Weighted clusters for the spin-1/2 XXZ model on a four-coordinated tetragonal net, J = (1, −0.6), Δ = −0.5

Spins 1/2 sit on an infinite four-coordinated tetragonal net. Its 3D cell has eight sites (A1 to A8), and A2(0,0,1) is A2 shifted by (0,0,1) cells. Each cell's 16 bonds form two symmetry classes:
class 1, J₁ = 1: A1–A2, A1–A2(0,0,1), A3–A4, A3–A4(0,0,−1), A5–A8, A5–A8(0,0,−1), A6–A7, A6–A7(0,0,1) (making chains)
class 2, J₂ = −0.6: A1–A3, A1–A8(−1,0,−1), A2–A4(0,1,−2), A2–A5, A3–A7(−1,−1,1), A4–A6(0,−1,−1), A5–A6, A7–A8(0,1,1) (making chains)
H = Σ J (SˣᵢSˣⱼ + SʸᵢSʸⱼ + Δ SᶻᵢSᶻⱼ) counts each bond once, with Δ = −0.5 and ħ = 1. Bound the ground-state energy per site, e.

Bounds are rounded outwards (lower ones down, upper ones up). Unless stated otherwise, gaps and percentages come from the printed numbers.

Let t₁, t₂ be the means of ⟨SˣSˣ + SʸSʸ⟩ over each class and z₁, z₂ those of ⟨SᶻSᶻ⟩ over each class. Then e = t₁ − 0.6 t₂ − 0.5 z₁ + 0.3 z₂. One bond splits by its total Sᶻ, with levels −0.375, 0.625, −0.125 in class 1; −0.375, 0.225, 0.075 in class 2. Term by term, e ≥ −2 × 0.375 = −0.7500.

Any state bounds e from above. These repeat a unit along the given cell vectors, perhaps with commuting or disjoint gates on top, so that interval arithmetic can evaluate them on the infinite lattice.
optimized unit | repeated by | e ≤
eight unentangled spins | (1,0,0) (0,1,0) (0,0,1) | −0.4 + 10⁻⁶
eight spins with 16 commuting gates exp(−iθSᶻSᶻ), one a bond, in local axes | (1,0,0) (0,1,0) (0,0,1) | −0.4255
one 16-site cluster | (1,0,0) (0,1,0) (0,0,2) | −0.4156
one 16-site and one 8-site cluster joined by six 4-site gates | (1,0,0) (0,1,2) (0,0,3) | −0.4246

For Anderson's cluster bound, spread one cell's total couplings, 8 for t₁, −4.8 for t₂, −4 for z₁ and 2.4 for z₂, over the matching terms in a cluster, to make an operator W. Averaged over its symmetry copies, ⟨W⟩ = 8e in the ground state, so e ≥ λ/8 for its lowest eigenvalue λ. The weights can be tuned, and other terms added with weights that cancel over equivalent places, since neither changes that average. These are six of 50 clusters tried with tuned weights, each the best trade-off of bound and simplicity in its size range, except V, picked as a weaker contrast:
I, A1 with its four neighbours: A1, A2, A2(0,0,1), A3, A8(−1,0,−1)
II, a class-1 bond with its six neighbours: A1, A2, A1(0,0,−1), A2(0,0,1), A5, A8(−1,0,−1), A3, A4(0,1,−2)
III, a class-1 bond with its six neighbours and two further sites: A1, A2, A1(0,0,−1), A2(0,0,1), A5, A8(−1,0,−1), A3, A4(0,1,−2), A3(0,0,−1), A4(0,1,−1)
IV, a class-1 bond with its six neighbours and four further sites: A1, A2, A1(0,0,−1), A2(0,0,1), A5, A8(−1,0,−1), A3, A4(0,1,−2), A3(0,0,−1), A4(0,1,−1), A5(0,0,1), A8(−1,0,−2)
V, an octagon with four of its 16 neighbours: A1, A2, A5, A8, A7(0,−1,−1), A6(0,−1,−1), A4, A3, A2(0,0,1), A4(0,0,−1), A5(0,0,1), A6(0,−1,−2)
VI, a class-1 bond with its six neighbours and six further sites: A1, A2, A1(0,0,−1), A2(0,0,1), A5, A8(−1,0,−1), A3, A4(0,1,−2), A5(0,0,1), A8(−1,0,−2), A8, A5(−1,0,−1), A3(0,0,−1), A4(0,1,−1)

The table has certified lower bounds on e, with the number of free weights in brackets. The gap is from a row's best bound to the best trial state's energy, relative to that energy's magnitude, 0.4255.
cluster | sites | bonds by class | equal weights | tuned weights | added pair terms | added four-site terms | gap | seconds
I | 5 | 2+2 | −0.4816 | none free | none free | none free | 13% | <0.1
II | 8 | 3+4 | −0.4710 | −0.4618 (4) | −0.4608 (8) | −0.4608 (30) | 8.3% | 0.6
III | 10 | 3+6 | −0.4692 | −0.4582 (6) | −0.4536 (20) | not run | 6.6% | 0.5
IV | 12 | 3+8 | −0.4562 | −0.4530 (8) | −0.4489 (34) | not run | 5.5% | 2
V | 12 | 8+6 | −0.4915 | −0.4850 (4) | −0.4838 (16) | not run | 14% | 2
VI | 14 | 7+8 | −0.4714 | −0.4509 (12) | −0.4460 (42) | not run | 4.8% | 13
On VI, tuned weights close 45% of the gap from −0.4714 and added pair terms 11%. The 10 sites of III beat the 12 of V by 0.0302.

Number the sites of IV from 1 to 12. Each row's terms share its weight evenly.
for | terms | equal weight | mean in a ground state of that W | tuned weight
t₁ | 1–2 | 8/3 | −0.271 | 3.9
t₁ | 1–4, 2–3 | 16/3 | −0.287 | 4.1
t₂ | 1–6, 2–5 | −1.2 | 0.290 | −1.7
t₂ | 1–7, 2–8 | −1.2 | 0.290 | −1.7
t₂ | 3–9, 4–10 | −1.2 | 0.313 | −0.7
t₂ | 3–12, 4–11 | −1.2 | 0.313 | −0.7
z₁ | 1–2 | −4/3 | −0.039 | −2.2
z₁ | 1–4, 2–3 | −8/3 | −0.053 | −1.8
z₂ | 1–6, 2–5 | 0.6 | −0.047 | 0.9
z₂ | 1–7, 2–8 | 0.6 | −0.047 | 0.9
z₂ | 3–9, 4–10 | 0.6 | −0.072 | 0.3
z₂ | 3–12, 4–11 | 0.6 | −0.072 | 0.3
Equal weights let t₁ be −0.287 on 1–4 but −0.271 on the equivalent 1–2. Tuning gives these two terms the weights 2.1 and 3.9, and both means become −0.277 in a mixture of the tuned W's lowest states. For total Sᶻ = 0, 1, 2, 3, 4, W's lowest levels are −3.6237, −3.5953, −3.4970, −3.2791, −2.8702, and no other sector goes below the least of them. With these rounded weights, interval Cholesky factorization proves W ≥ −3.6237, so e ≥ −0.4530.

That optimum still tells apart operators that the lattice makes equivalent. Added terms equalize the sets (a), (b) and (c) in turn, each the best of up to four tried, using five of the 26 further free weights.
set | added terms | mean just before its turn | weight
(a) | SˣSˣ + SʸSʸ on 1–5, 2–6 | −0.254 | 0
(a) | SˣSˣ + SʸSʸ on 1–10, 2–9 | −0.240 | 0.7
(a) | SˣSˣ + SʸSʸ on 3–8, 4–7 | −0.267 | −0.7
(b) | SˣSˣ + SʸSʸ on 1–8, 2–7 | −0.258 | −0.2
(b) | SˣSˣ + SʸSʸ on 1–11, 2–12 | −0.242 | 0.6
(b) | SˣSˣ + SʸSʸ on 3–5, 4–6 | −0.270 | −0.4
(c) | SˣSˣ + SʸSʸ on 1–12, 2–11 | 0.240 | −0.3
(c) | SˣSˣ + SʸSʸ on 3–7, 4–8 | 0.258 | 0.3
The twelve earlier weights are now 4.2, 3.8, −1.3, −3.6, −0.2, 0.3, −2.2, −1.8, 2.3, −0.5, 0, 0.6. With this rounding, W ≥ −3.6021, so e ≥ −0.4503, a gain of 0.0027. With unrounded weights, the three steps bring 48.3%, 40.4% and 11.3% of the gain. The table's −0.4489 comes from a separate certificate, with all 34 free weights tuned to seven decimals.

The best lower bound is the table's entry for VI with added pair terms, whose certificate isn't printed. So −0.4460 ≤ e ≤ −0.4255, which is 0.0255 to 0.0460 below the unentangled state's −0.4. Quantum Monte Carlo on 1536 sites at temperature 1/40 gives an uncertified −0.4290 ± 0.0002, 83% of the way from the lower bound to the upper.
uncertified mean | optimum of cluster VI | best trial state | difference × coefficient in e
t₁ | −0.2709 | −0.2594 | 0.0115
t₂ | 0.2952 | 0.2782 | 0.0102
z₁ | −0.0350 | −0.0257 | −0.0047
z₂ | −0.0515 | −0.0406 | 0.0033
The last column adds up to 0.0203, which differs from cluster VI's gap of 0.0205 owing to rounding.

Retuning cluster IV, without added terms, at other values of Δ gives these bounds, beside its uncertified means:
Δ | e ≥ | t₁ | t₂ | z₁ | z₂
−1.1 | −0.4964 | −0.07 | 0.19 | 0.16 | −0.21
−0.9 | −0.4632 | −0.21 | 0.32 | 0.01 | −0.09
−0.7 | −0.4545 | −0.25 | 0.31 | −0.02 | −0.07
−0.3 | −0.4569 | −0.30 | 0.28 | −0.06 | −0.05
−0.1 | −0.4650 | −0.31 | 0.27 | −0.07 | −0.04
0.3 | −0.4910 | −0.32 | 0.24 | −0.09 | −0.02
Used as a trial state at another Δ, the original ground state has energy e + (z₁ − 0.6 z₂)(Δ + 0.5), which can't be below that row's bound. Since e ≤ −0.4255, Δ = 0.3 gives z₁ − 0.6 z₂ ≥ (−0.4910 + 0.4255)/0.8 ≥ −0.082 and Δ = −0.9 gives z₁ − 0.6 z₂ ≤ (−0.4632 + 0.4255)/(−0.4) ≤ 0.095.